Delsarte–Yudin and Cohn–Woo three-point bounds for 17 axes on ℝP⁶ with the logarithmic repulsion −ln r

N = 17 undirected axes in ℝ⁷ act as classical particles. Two at an angle θ have the distance r = sin θ. The energy E sums −ln r over all 136 pairs, and E₀ is its minimum.

Bounds are rounded outwards (lower ones down, upper ones up). The percentages that pairs and triples leave or close come from the printed bounds.

With t = cos²θ, a pair has f(t) = −½ ln(1 − t). The zonal polynomials of ℝP⁶ are P₁ = (7t − 1)/6, P₂ = (33t² − 18t + 1)/16, P₃ = (143t³ − 143t² + 33t − 1)/32, P₄ = (4199t⁴ − 6188t³ + 2730t² − 364t + 7)/384, … By the addition theorem, each structure factor S_k = 1 + (2/17) Σ_pairs P_k(t) is a sum of squares. For h = Σ c_k P_k,
E = 144.5 c₀ − 8.5 h(1) + Σ_pairs (f − h) + 8.5 Σ_(k≥1) c_k S_k,
so E₀ ≥ 144.5 c₀ − 8.5 h(1) if h ≤ f and c₁, c₂, … ≥ 0.

Where should h touch f? The uniform moments are ⟨t^j⟩ = 1/7, 1/21, … If S₁ to S_m vanished, a particle's 16 partners would have Σ t^j = 17⟨t^j⟩ − 1 = 10/7, −4/21, … up to j = m. Rule m, the Gauss or Radau quadrature for these sums, puts w partners at each root t of a polynomial. As f's derivatives are nonnegative, its Hermite interpolant there is an h ≤ f. Each has c_k ≥ 0, and proves E₀ ≥ 8.5 Σ w f. The last column is the rule's own 1 + Σ w P_(m+1)(t), which no real configuration can make negative. All entries are calculated from the unrounded t and w.
m | polynomial | t (w) | f(t) | lower bound | S_(m+1)
1 | 56t − 5 | 0.089 (16) | 0.04676 | 6.3597 | 0.66
At m = 2, the rule has a root outside (0, 1). Rule 1 has S₃ = 1.5, S₄ = 0.67, S₅ = 1.2, S₆ = 0.95, S₇ = 0.97, and nothing negative up to k = 12, so by duality those degrees add nothing.

The tangent at t = 0.1 is, to 7 decimals,
h = 0.0526803 + 0.5555556(t − 0.1)
= −0.0028753 + 0.5555556t
= 0.0764898 + 0.4761905 P₁.
Here f − h = (t − 0.1)² f⁽²⁾(ξ)/2 ≥ 0, h(1) = 0.5526803 and E₀ ≥ 6.354.

Rule 1 needs equiangular axes with Σ_z (x·z)(z·y) = (17/7) x·y. Among the 15 triangles on a pair, positive minus negative products of cosines would number (3/7)/√t = 1.4343, so 8.217 would be positive, which isn't an integer. About one particle, each of its partners would see others at azimuthal cosines 0.23 (×8.217), −0.426 (×6.783), so (from the unrounded values) their structure factors on S⁵ would start 0, 0, 0.92, 0.56, 1.48, 1.48.

For three distinct particles x, y, z let u = x·y, v = x·z, p = y·z − uv and q = (1 − u²)(1 − v²). The zonal polynomials of the azimuths about x become Q₀ = 1, Q₁ = p, Q₂ = (6p² − q)/5, Q₃ = (8p³ − 3pq)/5, Q₄ = (80p⁴ − 48p²q + 3q²)/35, Q₅ = (24p⁵ − 20p³q + 3pq²)/7, … Averaged over triples, for i, j of the parity of k, M_k[i, j] = 15⟨u^i v^j Q_k⟩ + ⟨u^(i+j) (1 − u²)^k⟩ is positive semidefinite, by the same addition theorem, and the Gram determinant requires q ≥ p². A semidefinite program adds this up to total degree D, and interval arithmetic verifies its bound (D = 20 lost precision and is left out).
D | moments | nearest shells t (w) with w > 0.06, uncertified | lower bound | seconds
8 | 14 | 0.09 (16) | no gain | 0.2
12 | 33 | 0.09 (16) | no gain | 0.5
16 | 63 | 0.09 (16) | no gain | 1.5

The best of 1000 numerical descents has, numerically, 6 kinds of site (4 + 4 + 4 + 2 + 2 + 1), with t from 0.009 to 0.176. Its verified energy gives 6.3597 ≤ E₀ ≤ 6.4062. Random positions average 12.265, so the correlation energy (the amount that the upper bound saves) is 5.859. Pairs alone leave 0.79% of the correlation energy. Triples close 0% of that at D = 8, 0% at D = 12 and 0% at D = 16, leaving 0.79%.